Ground-state conditions on ⟨ZZ⟩ for the transverse-field Ising ferromagnet on a modulated triangular lattice, J = (−0.5, −0.5, −1, −1), h = 4

Spins 1/2 with Pauli matrices X, Y, Z sit on an infinite triangular lattice with a periodic pattern of couplings. Its 2D cell has three sites (A, B1, B2), and A(1,0) is A shifted by (1,0) cells. Each cell's nine bonds form four classes of equivalent bonds:
class 1, J₁ = −0.5: A–A(1,0) (making chains)
class 2, J₂ = −0.5: B1–B1(1,0), B2–B2(1,0) (making chains)
class 3, J₃ = −1: A–B1, A–B1(−1,0), A–B2, A–B2(1,0) (making one-dimensional strands)
class 4, J₄ = −1: B1–B2(0,1), B1–B2(1,1) (making chains)
At these couplings classes 1 and 2 are also equivalent to each other, as are 3 and 4, but only symmetries that keep each class are used.
H = Σ J ZᵢZⱼ − h Σ Xᵢ counts each bond once, with h = 4. Bound z₂, the mean of ⟨ZZ⟩ over the class-2 bonds, from both sides, for every periodic state that has the least energy per site, e.

Bounds and ranges are rounded outwards (lower ends down, upper ends up). Widths and percentages come from the printed numbers.

Let z₁, z₂, z₃, z₄ be the means of ⟨ZZ⟩ over each class and x(A), x(B) those of ⟨X⟩ over each letter's sites. Then e = −(1/6)z₁ − (1/3)z₂ − (4/3)z₃ − (2/3)z₄ − (4/3)x(A) − (8/3)x(B). A ground state is stationary, ⟨[H, O]⟩ = 0 for any local O. It is also stable, ⟨P†[H, P]⟩ ≥ 0, as no local operator P can lower its energy (Bratteli–Kishimoto–Robinson). Both conditions are linear in the state, so they survive averaging over symmetries.

Call B1 site 0 and its neighbours B1(1,0), B1(−1,0), A, A(1,0), B2(0,1), B2(1,1) sites 1 to 6. Then
  [H, Z₀]/2i = 4Y₀
  [H, Y₀]/2i = −4Z₀ + 0.5 X₀Z₁ + 0.5 X₀Z₂ + X₀Z₃ + X₀Z₄ + X₀Z₅ + X₀Z₆
For P = aZ₀ + ibY₀, stability reads a²(4x(B)) + 2ab(4) + b²(4x(B) + z₂ + 2z₃ + 2z₄) ≥ 0 for all real a and b. So x(B) > 0 and, since |⟨ZZ⟩| ≤ 1, the determinant gives 4x(B)² + 5x(B) ≥ 4. That alone proves x(B) ≥ 0.554.
Stationarity of Y₀Z₁, with equivalent strings merged, is
  0.5 x(B) + 4⟨Y₀Y₁⟩ − 4z₂ + 0.5 ⟨X₀Z₁Z₂⟩ + ⟨X₀Z₁Z₃⟩ + ⟨X₀Z₁Z₄⟩ + ⟨X₀Z₁Z₅⟩ + ⟨X₀Z₁Z₆⟩ = 0.

Any state bounds e from above. These repeat a unit along the given cell vectors, perhaps with commuting or disjoint gates on top, so that interval arithmetic can evaluate them on the infinite lattice.
optimized unit | repeated by | e ≤
three unentangled spins | (1,0) (0,1) | −4.1 + 10⁻⁶
three spins with 9 commuting gates exp(−iθSᶻSᶻ), one a bond, in local axes | (1,0) (0,1) | −4.1693
one 15-site cluster | (3,−1) (2,1) | −4.1487
one 15-site cluster joined by three 4-site gates | (4,−1) (1,1) | −4.1715

The matrix ⟨P†Q⟩ over any list of operators is positive semidefinite in every state. A ground state averaged over symmetries keeps its energy, so entries can be equated under translations and 4 point operations, and many vanish or coincide by spin symmetries and time reversal. Optimizing over the remaining entries, or moments, is a semidefinite program, whose dual certificate is verified in interval arithmetic. Lists are centred on A and B1, with 1 included, and reach is the sum of an operator's sites' distances from the centre, in bonds. This positivity uses X, Y, Z to reach 2 (57+57); H's own bond strings to reach 4 (42+42); other Pauli strings on bonds to reach 2 (96+96). Stability uses X, Y, Z to reach 1 (21+21); bond strings to reach 1 (54+54). The equations come from those short products O of two listed operators whose commutator needs no new moment. Each row minimizes and maximizes z₂, and also e where no trial energy is assumed.
row | constraints | moments | equations | z₂ | width, of the possible 2 | e | seconds for z₂
1 | positivity, and e at most the unentangled state's | 1300 | 0 | −0.057 to 0.619 | 34% | ≥ −4.2160 | 2
2 | positivity, and e at most the best trial state's | 1300 | 0 | 0.050 to 0.491 | 22% | ≥ −4.2160 | 2
3 | positivity and stationarity, with no trial state | 1300 | 25 | −0.741 to 0.758 | 75% | −4.2159 to 4.1270 | 2
4 | row 3, and stability for P on one site | 1300 | 25 | 0.050 to 0.411 | 18% | −4.2159 to −4.0094 | 2
5 | row 3, and stability for sums of one-site operators | 1300 | 25 | 0.092 to 0.380 | 14% | −4.2159 to −4.1215 | 3
6 | row 5, with bond strings in those sums | 1429 | 67 | 0.109 to 0.313 | 10% | −4.2154 to −4.1589 | 5
7 | row 6 without stationarity | 1429 | 0 | 0.101 to 0.338 | 12% | −4.2160 to −4.1555 | 3
8 | row 6, and e at most the best trial state's | 1429 | 67 | 0.111 to 0.313 | 10% | ≥ −4.2154 | 4
9 | row 8 with longer lists | 3484 | 293 | 0.128 to 0.301 | 8.7% | ≥ −4.2025 | 32

Row 9 takes X, Y, Z to reach 3 (111+111); H's own bond strings to reach 5 (72+72) for positivity and X, Y, Z to reach 2 (57+57) for stability. The trial energy alone (row 2) leaves a window of 0.441, stability and stationarity alone (row 6) leave 0.204, and together (row 8) they leave 0.202. With no wavefunction at all, the conditions prove e ≤ −4.1589, which beats the unentangled state but not the best one.

The rows' certificates aren't printed. Row 9 gives the best lower bound on e, and a trial state the best upper one. So −4.2025 ≤ e ≤ −4.1715, which is 0.0715 to 0.1025 below the unentangled state's −4.1. Quantum Monte Carlo on 840 sites at temperature 1/10 gives an uncertified −4.1889 ± 0.0010, 44% of the way from the lower bound to the upper.
The result is 0.128 ≤ z₂ ≤ 0.301, from row 9. The unentangled state has 0.360, which is ruled out, and the best trial state has 0.228. Row 8 also bounds other symmetry-averaged means:
mean | proved range
z₁ | 0.110 to 0.313
z₃ | 0.156 to 0.338
z₄ | 0.154 to 0.338
ZZ on A–B1(1,0) (2 steps apart) | 0.008 to 0.283
ZZ on A–B1(0,−1) (2 steps apart) | 0.022 to 0.294
ZZ on A–A(0,1) (3 steps apart) | −0.088 to 0.307

At other fields, row 6 needs no trial state to give:
h | z₂ | e | width of e's range, relative to its lower end
1 | −0.086 to 0.960 | −2.6006 to −1.3048 | 50%
2 | 0.088 to 0.835 | −2.9095 to −2.2604 | 22%
3 | 0.132 to 0.615 | −3.4446 to −3.2029 | 7.0%
5 | 0.084 to 0.124 | −5.1425 to −5.1285 | 0.27%
6 | 0.065 to 0.077 | −6.1109 to −6.1058 | 0.083%
8 | 0.044 to 0.047 | −8.0784 to −8.0771 | 0.016%